Building a superpotential for the attractive Hellmann potential, one function at a time

In the continuum in three dimensions, H = −½∇² + V(r) in atomic units, with V(r) = −(1 + 4e^(−5r))/r. Bound the lowest level E with ℓ = 0 and with ℓ = 1 by factorizing H. Errors are relative to the binding energy.

Bounds are rounded outwards (lower ones down, upper ones up). Errors come from the printed numbers, unless stated otherwise.

For ℓ = 0 and any φ(r), let A = d/dr − 1/r + φ. On reduced radial functions H = ½A†A + L, where L = V + ½(φ′ + 2φ/r − φ²), so E ≥ inf L (Barta), as A†A ≥ 0. If the solution of Au = 0 has a finite norm and energy, it gives the upper bound ⟨L⟩. Maximizing inf L is a convex problem. Of 27 candidate terms, each step adds the one that does best and can be rounded and proved in interval arithmetic, with near ties going to the shorter formula. A few of the others, picked by rank, are compared with it, using unrounded and uncertified optima. The tables give each step's bounds, L at a few radii, and the time to round and prove the lower bound. Errors are measured from the middle of the node count's interval.

1. Alone, 1/(0.5 + r) leaves an error of 42%. Using e^(−0.5r) instead would make it 1.5 times as large, and using 1/√r instead would make it 5.2 times as large. With φ = 2.9/(0.5 + r), L = −1/r + 2.9/(r(0.5 + r)) − 5.655/(0.5 + r)² − 4e^(−5r)/r ≥ −3.2, tightest at r ≈ 0.22. Here u = r (0.5 + r)^(−2.9).
2. Adding a constant removes 95% of the error. That gain would be 95% as large with r/√(0.25 + r²), 87% with r e^(−0.25r²) and under 1% with 1/r. With φ = 1.87/(0.5 + r) + 1.325, L = 0.325/r − 0.8778125 + 1.87/(r(0.5 + r)) − 2.47775/(0.5 + r) − 2.68345/(0.5 + r)² − 4e^(−5r)/r ≥ −2.308, tightest at r ≈ 0.11 and 0.55. Here u = r (0.5 + r)^(−1.87) exp(−1.325r).
3. Adding r/√(0.25 + r²) removes 58% of the error. That gain would be 69% as large with r e^(−25r²), 28% with e^(−0.5r) and under 1% with 1/r. With φ = 1.3/(0.5 + r) + 2.403 − 0.716r/√(0.25 + r²), L = 1.403/r − 2.8872045 − 1.074/√(0.25 + r²) + 1.720548r/√(0.25 + r²) + 1.3/(r(0.5 + r)) − 3.1239/(0.5 + r) − 0.256328r²/(0.25 + r²) + 0.9308r/((0.5 + r)√(0.25 + r²)) − 1.495/(0.5 + r)² + 0.358r²/(0.25 + r²)^(3/2) − 4e^(−5r)/r ≥ −2.278, tightest at r ≈ 0.040 and 0.43.
4. Adding r/(0.04 + r²) removes 84% of the error. That gain would be 99% as large with e^(−0.5r). With φ = 0.96/(0.5 + r) + 3.08 − 1.1444r/√(0.25 + r²) − 0.0126r/(0.04 + r²), φ′ = −3.84/(1 + 2r)² − 2.2888/(1 + 4r²)^(3/2) + 0.315(1 + 5r)(5r − 1)/(1 + 25r²)² and L ≥ −2.2599, tightest at r ≈ 0.11, 0.29 and 0.80.
5. Adding r e^(−4r²) removes 32% of the error. That gain would be 48% as large with e^(−2r). With φ = 0.81/(0.5 + r) + 3.38 − 1.35r/√(0.25 + r²) − 0.0194r/(0.04 + r²) + 0.051r e^(−4r²), φ′ = −3.24/(1 + 2r)² − 2.7/(1 + 4r²)^(3/2) + 0.485(1 + 5r)(5r − 1)/(1 + 25r²)² + 0.051(1 − 8r²)e^(−4r²) and L ≥ −2.2588, tightest at r ≈ 0.37 and 0.95.

A validated node count gives −2.25647356 < E < −2.25647355.
step | lower | error | upper | error | L(0.04) | L(0.19) | L(0.41) | L(0.79) | L(2) | time
1 | −3.2 | 42% | −2.04 | 9.6% | 7.99 | −3.16 | −2.75 | −1.92 | −0.82 | 9 ms
2 | −2.308 | 2.3% | −2.2541 | 0.11% | −1.843 | −2.273 | −2.292 | −2.262 | −1.762 | 30 ms
3 | −2.278 | 0.95% | −2.25584 | 0.028% | −2.276 | −2.262 | −2.277 | −2.248 | −1.983 | 60 ms
4 | −2.2599 | 0.15% | −2.256444 | 0.0013% | −2.2346 | −2.2581 | −2.2576 | −2.2598 | −2.1734 | 0.1 s
5 | −2.2588 | 0.10% | −2.2564717 | 0.000082% | −2.2048 | −2.2539 | −2.2585 | −2.2583 | −2.2329 | 0.1 s

Refitting without one term multiplies the final unrounded error by 65 (1/(0.5 + r)), 15 (a constant), 8.3 (r/√(0.25 + r²)), 3.7 (r/(0.04 + r²)) and 1.5 (r e^(−4r²)). At step 3 the dual optimum (uncertified), the lowest-energy distribution that these terms can't rule out, puts probabilities 0.053 and 0.947 at r ≈ 0.0463 and 0.412. Its ⟨r⟩ ≈ 0.393 and ⟨V⟩ ≈ −8.25 compare with the true 0.482 and −8.29.

For ℓ = 1, L = V + ½(φ′ + 4φ/r − φ²).

1. Alone, 1/√r leaves an error of 30%. Using 1/(1 + r) instead would make it 1.7 times as large, and using 1/r instead would make it 2.6 times as large. With φ = 1/√r, L = 1.75/r^(3/2) − 1.5/r − 4e^(−5r)/r ≥ −0.164, tightest at r ≈ 3.1. Here u = r² exp(−2√r).
2. Adding 1/(1 + r) removes 92% of the error. That gain would be 92% as large with e^(−0.5r). With φ = 2.5/√r − 3.73/(1 + r), L = 4.375/r^(3/2) − 4.125/r − 7.46/(r(1 + r)) + 9.325/(√r (1 + r)) − 5.09145/(1 + r)² − 4e^(−5r)/r ≥ −0.1289, tightest at r ≈ 4.6. Here u = r² (1 + r)^(3.73) exp(−5√r).
3. Adding r/√(400 + r²) removes 70% of the error. That gain would be 94% as large with r e^(−0.04r²). With φ = 2.1/√r − 2.93/(1 + r) + 0.236r/√(400 + r²), L = 3.675/r^(3/2) − 3.205/r − 5.86/(r(1 + r)) + 6.153/(√r (1 + r)) + 0.59/√(400 + r²) − 0.4956√r/√(400 + r²) − 2.82745/(1 + r)² + 0.69148r/((1 + r)√(400 + r²)) − 0.027848r²/(400 + r²) − 0.118r²/(400 + r²)^(3/2) − 4e^(−5r)/r ≥ −0.12679, tightest at r ≈ 2.1 and 5.8.

A validated node count gives −0.1258981 < E < −0.1258980.
step | lower | error | upper | error | L(1) | L(2.7) | L(4.6) | L(7.2) | L(10) | time
1 | −0.164 | 30% | −0.113 | 10% | 0.223 | −0.161 | −0.149 | −0.118 | −0.095 | 7 ms
2 | −0.1289 | 2.4% | −0.12561 | 0.23% | −0.1173 | −0.1265 | −0.1289 | −0.1247 | −0.1160 | 30 ms
3 | −0.12679 | 0.71% | −0.125840 | 0.046% | −0.0954 | −0.12648 | −0.12665 | −0.12665 | −0.12626 | 50 ms

At step 3 the dual optimum (uncertified), the lowest-energy distribution that these terms can't rule out, puts probabilities 0.332 and 0.668 at r ≈ 2.20 and 6.21. Its ⟨r⟩ ≈ 4.88 and ⟨V⟩ ≈ −0.258 compare with the true 4.95 and −0.255.

These factorizations alone put the excitation energy between 2.1296 and 2.1330.